Testing a bound from the variance for a quartic double well

A particle on the line has H = −d²/dx² + V with V = 4x⁴ − 9x³ + 2x (ħ²/2m = 1). E₀ is its lowest energy. The state ψ = φ = e^(−3x²/2) has mean energy η and variance σ². Let C = η − σ²/6, which is Temple's formula with the gap above φ in the harmonic problem whose lowest state is φ. Prove or refute the claim E₀ ≥ C.

Bounds are rounded outwards (lower ones down, upper ones up), and in the proof C is rounded towards E₀. Percentages come from the rounded numbers as printed.

For ψ = φ = e^(−3x²/2), (H − 2)ψ = (4x⁴ − 9x³ − 9x² + 2x + 1)φ. Averaging over the normalized φ², x is Gaussian with mean 0 and variance 1/6, so ⟨x⟩ = 0, ⟨x²⟩ = 1/6, ⟨x³⟩ = 0, ⟨x⁴⟩ = 1/12, ⟨x⁵⟩ = 0, ⟨x⁶⟩ = 5/72, ⟨x⁷⟩ = 0 and ⟨x⁸⟩ = 35/432. Then
  (ψ, (H − 2)ψ) = ⟨4x⁴ − 9x³ − 9x² + 2x + 1⟩ = 1/3 − 3/2 + 1 = −1/6
  ‖(H − 2)ψ‖² = ⟨16x⁸ − 72x⁷ + 9x⁶ + 178x⁵ + 53x⁴ − 54x³ − 14x² + 4x + 1⟩ = 35/27 + 5/8 + 53/12 − 7/3 + 1 = 1081/216
so η = 2 − 1/6 = 11/6 and σ² = 1081/216 − (1/6)² = 1075/216. So C = 11/6 − (1075/216)/6 = 1301/1296 > 1.00. Temple's inequality would need a proof that the rest of the spectrum lies above 11/6 + 6 = 47/6.

Take ψ = φ = e^(−2(x − 3/2)²), so that ψ′/φ = 6 − 4x. Averaging over the normalized φ², x is Gaussian with mean 3/2 and variance 1/8, so ⟨x⟩ = 3/2, ⟨x²⟩ = 19/8, ⟨x³⟩ = 63/16 and ⟨x⁴⟩ = 435/64. Then
  kinetic = ⟨16x² − 48x + 36⟩ = 38 − 72 + 36 = 2
  potential = ⟨4x⁴ − 9x³ + 2x⟩ = 435/16 − 567/16 + 3 = −21/4
and E₀ ≤ 2 − 21/4 = −13/4 = −3.25. That is less than C, so the claim is false.

A valid lower bound. For real W(x), integrating ‖ψ′ + Wψ‖² by parts gives H = A†A + U, with A = d/dx + W and U = V + W′ − W². As A†A ≥ 0, E₀ ≥ inf U, and a number lies under U if the difference can be written with no negative term. With W = kx² + bx + a, U = (4 − k²)x⁴ − (2bk + 9)x³ − (2ak + b²)x² + (−2ab + 2k + 2)x + b − a², and inf U is largest near a = −1.23, b = −1.99 and k = 1.84. For W = 15x²/8 − 2x − 5/4,
  W′ = 15x/4 − 2 and W² = 225x⁴/64 − 15x³/2 − 11x²/16 + 5x + 25/16
  U = 31x⁴/64 − 3x³/2 + 11x²/16 + 3x/4 − 57/16
  U + 59/16 = 31x⁴/64 − 3x³/2 + 11x²/16 + 3x/4 + 1/8 = (31/64)(x² − 48x/31 − 1/2)² + 21x²/1984 + 1/256 ≥ 0
so E₀ ≥ −59/16 > −3.69.

So −3.69 ≤ E₀ ≤ −3.25, a gap of 11% of the zero-point energy (4.08). Numerically (uncertified) E₀ ≈ −3.401. On the same scale the lower bound misses it by 7.1%, and the upper by 3.7%. C ≈ 1.004 lies above the numerical E₀ by 108% of that scale. The next level is near 1.61, against η ≈ 1.83.